Certifying the spin gap of 2,1,3-benzothiadiazole in the Hubbard model

The molecule is C₆H₄N₂S, with the SMILES c1ccc2nsnc2c1. Its nine heavy atoms, numbered in that order, have one π orbital each, and the 10 bonds are 1–2–…–9, 1–9 and 4–8. The Hamiltonian is H = −t Σ hᵢⱼ + Σ εᵢnᵢ + U Σ nᵢ↑nᵢ↓, where hᵢⱼ = Σσ (c†ᵢσ cⱼσ + h.c.) hops along a bond. Here t = 1 and U = 3, so energies are in units of t. The site energy εᵢ is −0.5 on nitrogens 5 and 7, −2.5 on sulfur 6, and 0 elsewhere.

For 10 π electrons in this finite lattice model, E(S) is the lowest energy with total spin S. Which spin lies lowest, and by how much?

Bounds are rounded outwards (lower ones down, upper ones up). Gaps and percentages come from the rounded numbers.

The Hückel levels are −3.350, −2.060, −1.326, −1.195, −0.566, 0.404, 1.201, 1.238 and 2.154, so 10 free electrons close a shell below a gap of 0.970. Atom by atom, the frontier orbitals are (0.28, −0.28, −0.43, 0.03, 0.48, 0, −0.48, −0.03, 0.43) at −0.566 and (0.25, 0.25, −0.35, −0.11, 0.50, −0.34, 0.50, −0.11, −0.35) at 0.404. The table has the first four of the five possible spins.

S | multiplets | free electrons | E(S) ≤ (Lanczos vector)
0 | 5,292 | −16.99 | −9.620
1 | 7,560 | −16.02 | −8.978
2 | 2,700 | −13.63 | −7.655
3 | 315 | −11.06 | −6.093

The trial states suggest Δ = E(1) − E(0) ≈ 0.642, but a positive lower bound on Δ needs a lower bound on E(1) above −9.620. We minimize ⟨H⟩ over moments for which ⟨A†B⟩ is a positive semidefinite matrix, and verify the dual solution in interval arithmetic. The sector enters as ⟨A†Z⟩ = 0 for Z = Σnᵢ − 10 and the total Sᶻ − S and S⁺, which annihilate a multiplet's top state. Moments are averaged over the symmetry (1↔2, 3↔9, 4↔8, 5↔7). Rung 0 draws A and B from 1, cᵢσ, nᵢ, nᵢ↑nᵢ↓, cᵢ↑cᵢ↓ and the spins Sᵢ, and each later rung adds a family, all together with adjoints, spin-rotated images and i ↔ j.

rung | added | moments | seconds | E(0) ≥ | E(1) ≥ | Δ ≥ | Δ ≤
0 | – | 146 and 263 | 0.2 | −13.993 | −13.010 | −3.390 | 5.015
1 | nᵢ↓cᵢ↑ on the 9 atoms | 202 and 375 | 0.2 | −10.189 | −9.622 | −0.002 | 1.211
2 | Sᶻᵢcⱼ↑ + S⁻ᵢcⱼ↓ on the 10 bonds | 430 and 850 | 1.5 | −9.862 | −9.253 | 0.367 | 0.884
3 | Sᶻᵢcₖ↑ + S⁻ᵢcₖ↓ on the 13 pairs i, k two bonds apart | 925 and 1970 | 8.5 | −9.765 | −9.188 | 0.432 | 0.787
4 | c†c and cc on all 36 pairs (the D, Q and G conditions) | 1670 and 3997 | 85 | −9.720 | −9.093 | 0.527 | 0.742

Rung 2 is the first to prove Δ > 0 at these digits, and the last bracket is 33% as wide as the expected gap. For the other spins, rung 1 without the condition on S⁺ gives E(S) ≥ −8.285 for all S ≥ 2. So the ground state is a singlet, and these bounds put every other spin at least 0.527 higher. The differences of each rung's two lower bounds, 0.567, 0.609, 0.577 and 0.627 from rung 1 on, are only estimates. At rung 3, a rotation-invariant mixture with only ⟨S²⟩ ≥ 2 has 925 moments and gives E(1) ≥ −9.750, a loss of 0.562. Keeping Sᶻ = 1 but dropping the condition on S⁺ gives −9.189, a loss of 0.001.

Some uncertified moments at rung 4, beside the symmetry-averaged trial states', are:

moment | S = 0, optimum | S = 0, trial | S = 1, optimum | S = 1, trial
⟨Sᶻ₁⟩ | 0.000 | 0.000 | 0.059 | 0.054
⟨Sᶻ₃⟩ | 0.000 | 0.000 | 0.187 | 0.201
⟨Sᶻ₄⟩ | 0.000 | 0.000 | −0.031 | −0.039
⟨Sᶻ₅⟩ | 0.000 | 0.000 | 0.252 | 0.251
⟨Sᶻ₆⟩ | 0.000 | 0.000 | 0.067 | 0.064
⟨h₁₂⟩ | 1.013 | 0.994 | 1.239 | 1.285
⟨h₁₉⟩ | 1.290 | 1.324 | 0.913 | 0.881
⟨h₃₄⟩ | 0.928 | 0.900 | 1.004 | 1.020
⟨h₄₅⟩ | 1.148 | 1.167 | 0.984 | 1.014
⟨h₄₈⟩ | 0.907 | 0.937 | 0.901 | 0.888
⟨h₅₆⟩ | 0.939 | 0.941 | 0.704 | 0.699
electrons per orbital at −1.326 | 1.883 | 1.883 | 1.817 | 1.832
electrons per orbital at −1.195 | 1.873 | 1.887 | 1.832 | 1.845
electrons per orbital at −0.566 | 1.764 | 1.796 | 1.094 | 1.080
electrons per orbital at 0.404 | 0.228 | 0.202 | 0.904 | 0.911